Charge transfer with five strictly correlated electrons on 9 sites of a square lattice

A finite lattice model has five electrons, at most one per site. The sites are A (1,0), B (0,1), C (1,1), D (1,2), E (4,0), F (4,1), G (5,1), H (4,2), J (5,2):

    A     E
  B C     F G
    D     H J

The Coulomb pair energy 60/r is rounded to w = 60, 42, 30, 27, 20, 19, 17, 15, 15, 13, 12, 12 at squared distances r² = 1, 2, 4, 5, 9, 10, 13, 16, 17, 20, 25, 26. For 0 ≤ x ≤ 0.8 the mean occupations are ρ = A 0.9, B 1 − x, C 1 − x, D 0.9 − x, E 0.2 + x, F 0.3, G 0.3, H 0.2 + x, J 0.2 + x. A plan is a mixture of configurations (lists of occupied sites) with these means, and V(x) is the least mean repulsion of any plan.

The pair energies are
   B  C  D  E  F  G  H  J
A 42 60 30 20 19 15 17 13
B    60 42 15 15 12 15 12
C       60 19 20 15 19 15
D          17 19 15 20 15
E             60 42 30 27
F                60 60 42
G                   42 60
H                      60

Lower bounds. For a potential u on the sites, let c be the least of repulsion minus summed u over the 126 configurations. Averaging over a plan gives V(x) ≥ c + Σ u_i ρ_i(x), a line of slope u_E + u_H + u_J − u_B − u_C − u_D. Each u below is optimal at the stated x, and a configuration that attains c is in brackets.
1. At x = 0, u = (69, 75, 118, 69, 2, 18, 2, 15, 0) has c = 367 − 349 = 18 (ABCDF) and Σuρ = 326.6 − 245x, so V ≥ 344.6 − 245x.
2. At x = 0.8, u = (28, 2, 31, 0, 55, 99, 77, 86, 78) has c = 250 − 248 = 2 (ABEGH) and Σuρ = 154.8 + 186x, so V ≥ 156.8 + 186x.
3. Lines 1 and 2 cross at x ≈ 0.44, where u = (28, 18, 61, 14, 0, 16, 2, 18, 3) has c = 297 − 127 = 170 (ABCGH) and Σuρ = 126.4 − 72x, so V ≥ 296.4 − 72x.
4. Lines 1 and 3 cross at x ≈ 0.28, where u = (44, 49, 93, 44, 16, 33, 16, 16, 0) has c = 297 − 218 = 79 (ABCEH) and Σuρ = 242.3 − 154x, so V ≥ 321.3 − 154x.
5. Lines 2 and 3 cross at x ≈ 0.54, where u = (12, 2, 31, 0, 15, 59, 41, 46, 42) has c = 249 − 115 = 134 (ABDFJ) and Σuρ = 94.4 + 70x, so V ≥ 228.4 + 70x.
6. Lines 1 and 4 cross at x ≈ 0.26, where u = (69, 74, 118, 69, 16, 33, 16, 16, 0) has c = 367 − 363 = 4 (ABCDF) and Σuρ = 337.3 − 229x, so V ≥ 341.3 − 229x.
7. Lines 3 and 4 cross at x ≈ 0.30, where u = (28, 18, 62, 13, 0, 17, 0, 17, 1) has c = 297 − 125 = 172 (ABCEH) and Σuρ = 125.6 − 75x, so V ≥ 297.6 − 75x.
8. Lines 3 and 5 cross at x ≈ 0.48, where u = (12, 2, 31, 0, 0, 16, 2, 18, 3) has c = 248 − 32 = 216 (ABDEH) and Σuρ = 53.4 − 12x, so V ≥ 269.4 − 12x.
9. Lines 2 and 5 cross at x ≈ 0.62, where u = (12, 2, 31, 0, 35, 79, 61, 66, 62) has c = 250 − 176 = 74 (ABEGH) and Σuρ = 118.4 + 130x, so V ≥ 192.4 + 130x.
10. Lines 1 and 6 cross at x ≈ 0.21, where u = (69, 75, 118, 69, 15, 31, 15, 15, 0) has c = 367 − 362 = 5 (ABCDF) and Σuρ = 337 − 232x, so V ≥ 342 − 232x.
11. Lines 2 and 9 cross at x ≈ 0.64, where u = (28, 2, 31, 0, 51, 95, 77, 82, 78) has c = 250 − 240 = 10 (ABEGH) and Σuρ = 152 + 178x, so V ≥ 162 + 178x.

Upper bounds. At both ends, and wherever the highest line changes, a plan attains it:
x = 0: 0.3 ABCDF + 0.3 ABCDG + 0.2 ABCDJ + 0.1 ABCEH + 0.1 BCDEH costs 0.3·367 + 0.3·351 + 0.2·349 + 0.1·297 + 0.1·297 = 344.6.
Lines 1 and 10, x = 2.6/13 = 0.2: 0.2 ABCGH + 0.2 ACDEJ + 0.1 ABCDF + 0.1 ABCDG + 0.1 ABCFJ + 0.1 ABDEH + 0.1 ABDFJ + 0.1 BCDEH costs 0.2·297 + 0.2·276 + 0.1·367 + 0.1·351 + 0.1·298 + 0.1·248 + 0.1·249 + 0.1·297 = 295.6.
Lines 10 and 6, x = 0.7/3 = 7/30: 4/15 ABCGH + 7/30 ACDEJ + 2/15 ABDFJ + 0.1 ABCDF + 0.1 ABDEH + 1/15 ABCFJ + 1/15 BCDEH + 1/30 BCDEG costs (4/15)·297 + (7/30)·276 + (2/15)·249 + 0.1·367 + 0.1·248 + (1/15)·298 + (1/15)·297 + (1/30)·297 = 4318/15.
Lines 6 and 4, x = 20/75 = 4/15: 7/30 ABCGH + 1/6 ABDFJ + 1/6 ACDEJ + 2/15 ABCFJ + 0.1 ABDEH + 0.1 ACDEH + 1/15 BCDEG + 1/30 BCDEH costs (7/30)·297 + (1/6)·249 + (1/6)·276 + (2/15)·298 + 0.1·248 + 0.1·292 + (1/15)·297 + (1/30)·297 = 8407/30.
Lines 4 and 7, x = 23.7/79 = 0.3: 0.2 ABCGH + 0.2 ABDFJ + 0.2 ACDEJ + 0.1 ABCFJ + 0.1 ABDEH + 0.1 ACDEH + 0.1 BCEGH costs 0.2·297 + 0.2·249 + 0.2·276 + 0.1·298 + 0.1·248 + 0.1·292 + 0.1·269 = 275.1.
Lines 7 and 3, x = 1.2/3 = 0.4: 0.3 ABDFJ + 0.2 ACEHJ + 0.1 ABCGH + 0.1 ABDEH + 0.1 ACDEJ + 0.1 ACEGH + 0.1 BCEGH costs 0.3·249 + 0.2·280 + 0.1·297 + 0.1·248 + 0.1·276 + 0.1·279 + 0.1·269 = 267.6.
Lines 3 and 8, x = 27/60 = 0.45: 0.3 ABDFJ + 0.3 ACEHJ + 0.15 ACEGH + 0.1 BCEGH + 0.05 ABDEH + 0.05 ABDEJ + 0.05 ABDGH costs 0.3·249 + 0.3·280 + 0.15·279 + 0.1·269 + 0.05·248 + 0.05·233 + 0.05·250 = 264.
Lines 8 and 5, x = 41/82 = 0.5: 0.3 ABDFJ + 0.2 ACEGH + 0.2 ACEHJ + 0.1 ABEHJ + 0.1 ADEHJ + 0.1 BCEGH costs 0.3·249 + 0.2·279 + 0.2·280 + 0.1·251 + 0.1·249 + 0.1·269 = 263.4.
Lines 5 and 9, x = 36/60 = 0.6: 0.2 ACEHJ + 0.2 ADEHJ + 0.1 ABEHJ + 0.1 ABFGJ + 0.1 ABFHJ + 0.1 ACEGH + 0.1 ADEFJ + 0.1 BCEGH costs 0.2·280 + 0.2·249 + 0.1·251 + 0.1·290 + 0.1·295 + 0.1·279 + 0.1·262 + 0.1·269 = 270.4.
Lines 9 and 11, x = 30.4/48 = 19/30: 0.2 ABEHJ + 1/6 ACEGH + 2/15 ABFHJ + 2/15 ADEFJ + 2/15 ADEHJ + 0.1 ACEHJ + 0.1 CEGHJ + 1/30 ABFGJ costs 0.2·251 + (1/6)·279 + (2/15)·295 + (2/15)·262 + (2/15)·249 + 0.1·280 + 0.1·329 + (1/30)·290 = 4121/15.
Lines 11 and 2, x = 5.2/8 = 0.65: 0.2 ABEHJ + 0.15 ABFHJ + 0.15 ACEGH + 0.15 ADEFJ + 0.1 ACEHJ + 0.1 ADEHJ + 0.1 CEGHJ + 0.05 AEGHJ costs 0.2·251 + 0.15·295 + 0.15·279 + 0.15·262 + 0.1·280 + 0.1·249 + 0.1·329 + 0.05·326 = 277.7.
x = 0.8: 0.3 AEFHJ + 0.2 ABEHJ + 0.2 AEGHJ + 0.1 ACEHJ + 0.1 ADEHJ + 0.1 CEGHJ costs 0.3·348 + 0.2·251 + 0.2·326 + 0.1·280 + 0.1·249 + 0.1·329 = 305.6.
Mixing neighbouring plans attains it in between, so V is exact throughout. Its greatest sag below its end-to-end chord is 58.66, and relative to that the largest gap was 46% with 2 lines, 15% with 3 or 4, 3.0% with 5 to 7, 1.8% with 8 and 0.19% with 9 or 10.

At a kink two potentials are optimal, so their difference stops a combination of counts n from fluctuating:
x | slope | in every optimal plan
0.2 | −245 → −232 | n(EFG) = 1
7/30 | −232 → −229 | 2n(F) + n(EGH) − n(B) = 1
4/15 | −229 → −154 | n(ABCD) = 3
0.3 | −154 → −75 | 17n(HJ) − 15n(BCD) = −13
0.4 | −75 → −72 | 2n(GJ) + n(DH) − n(CF) = 2, and also n(CDFH) = 2
0.45 | −72 → −12 | 15n(C) + 8n(AB) + 7n(D) = 23, and also n(CD) = 1
0.5 | −12 → 70 | 43n(F) + 39n(GJ) + 28n(H) + 15n(E) = 82, and also n(EF) = 1
0.6 | 70 → 130 | n(ABCD) = 2
19/30 | 130 → 178 | n(BCD) = 1
0.65 | 178 → 186 | n(EFH) = 2
For any bias b between −12 and 70, V(x) − bx is least at x = 0.5.